Sb–H stretches of fluorostibine with 2 quanta

In fluorostibine (SMILES [F][SbH2]), take 2 Sb–H bonds that share their Sb atom, and no other motion. With Δrᵢ a bond's extension and Morse parameters a = 1.4 Å⁻¹, let xᵢ = aᵢΔrᵢ ∈ ℝ, pᵢ = −i∂/∂xᵢ and yᵢ = 1 − exp(−xᵢ). Masses, angles and B3LYP/def2-TZVPP force constants, rounded, give in cm⁻¹

H = 33.1(p₁² + p₂²) + 27600(y₁² + y₂²) − 140y₁y₂.

With eigenvalues E₀ ≤ E₁ ≤ … counted by multiplicity, enclose the cluster E₃ to E₅, in which the bonds share 2 quanta. All claims are about this model, not about experiment.

Bounds, including derived ones and the highest Ritz value, are rounded outwards (lower ones down, upper ones up), and the fraction paid for each cross term is rounded up. Percentages come from the printed numbers.

Uncoupled, the Morse levels are 1911.607(v + ½) − 33.1(v + ½)². In products of those states the cluster's diagonal energies are 5519.5 for |20⟩, |02⟩; 5585.5 for |11⟩. Moving one quantum gives elements such as ⟨20|H|11⟩ = −3.2; for harmonic bonds 1 and 2 with a single quantum it would be −70/28.88 = −2.4, where 28.88 is √(27600/33.1). The eigenvalues of this block are the usual local-mode estimate, and are not bounds.

To count levels, pay for each cross term out of its two squares (2|ab| ≤ a² + b²). That leaves 1 of the pᵢ² terms and 0.997 of the yᵢ² terms, so H is at least a sum of Morse oscillators with levels 1908.737(v + ½) − 33.1(v + ½)². It gives E₃ ≥ 5511, which is 8.07 too low. But it has just 6 states with at most 2 quanta, and the lowest of the others, |03⟩, proves E₆ ≥ 7221.1.

That is 1635 above the highest Ritz value in those 6 products, 5585.80, so Temple's inequality, with that Ritz vector's variance, gives E₅ ≥ 5585.77. For the other levels it would divide by spacings inside the cluster. Lehmann's method needs only the outer gap: if (H − λ)(H − 7221.1) is negative on a j-dimensional space, then E_(6−j) > λ. The table gives the distance between Lehmann's and Ritz's bounds before rounding (but with their floating-point margins), for three levels and for the widest in the cluster, which is also given relative to the cluster's spread of 66.7.

quanta in the basis | functions | E₀ | E₃ | E₅ | widest | widest/spread | time
≤ 2 | 6 | 7.3×10⁻⁵ | 0.011 | 0.016 | 0.016 | 0.024% | 20 ms
≤ 4 | 15 | 4.4×10⁻⁷ | 0.0011 | 0.0013 | 0.0013 | 0.0019% | 20 ms
≤ 6 | 28 | 1.7×10⁻⁸ | 1.6×10⁻⁵ | 1.3×10⁻⁵ | 1.6×10⁻⁵ | 2.4×10⁻⁵% | 20 ms
≤ 8 | 45 | 1.8×10⁻⁸ | 3.1×10⁻⁷ | 2.3×10⁻⁷ | 3.1×10⁻⁷ | 4.6×10⁻⁷% | 40 ms

The best enclosures are 1895.01307 ≤ E₀ ≤ 1895.01308 and the following. The last column is the Ritz state's weight on products with all quanta in one bond, uncertified.

level | enclosure | block's eigenvalue | which is | weight
E₃ | [5519.07438, 5519.07439] | 5519.07965 | too high | 1.00
E₄ | [5519.53327, 5519.53328] | 5519.53952 | too high | 1.00
E₅ | [5585.78726, 5585.78727] | 5585.79319 | too high | 0.005

The same calculation encloses the lower clusters. The lowest 2 levels of a cluster span [4.5963, 4.5964] with 1 quantum and [0.45888, 0.45890] with 2. So for these Sb–H bonds the span provably shrinks from 1 to 2 quanta.

Gaps and ratios use the printed bounds unless stated. Intermediate decimals and uncertified values are each rounded from full precision.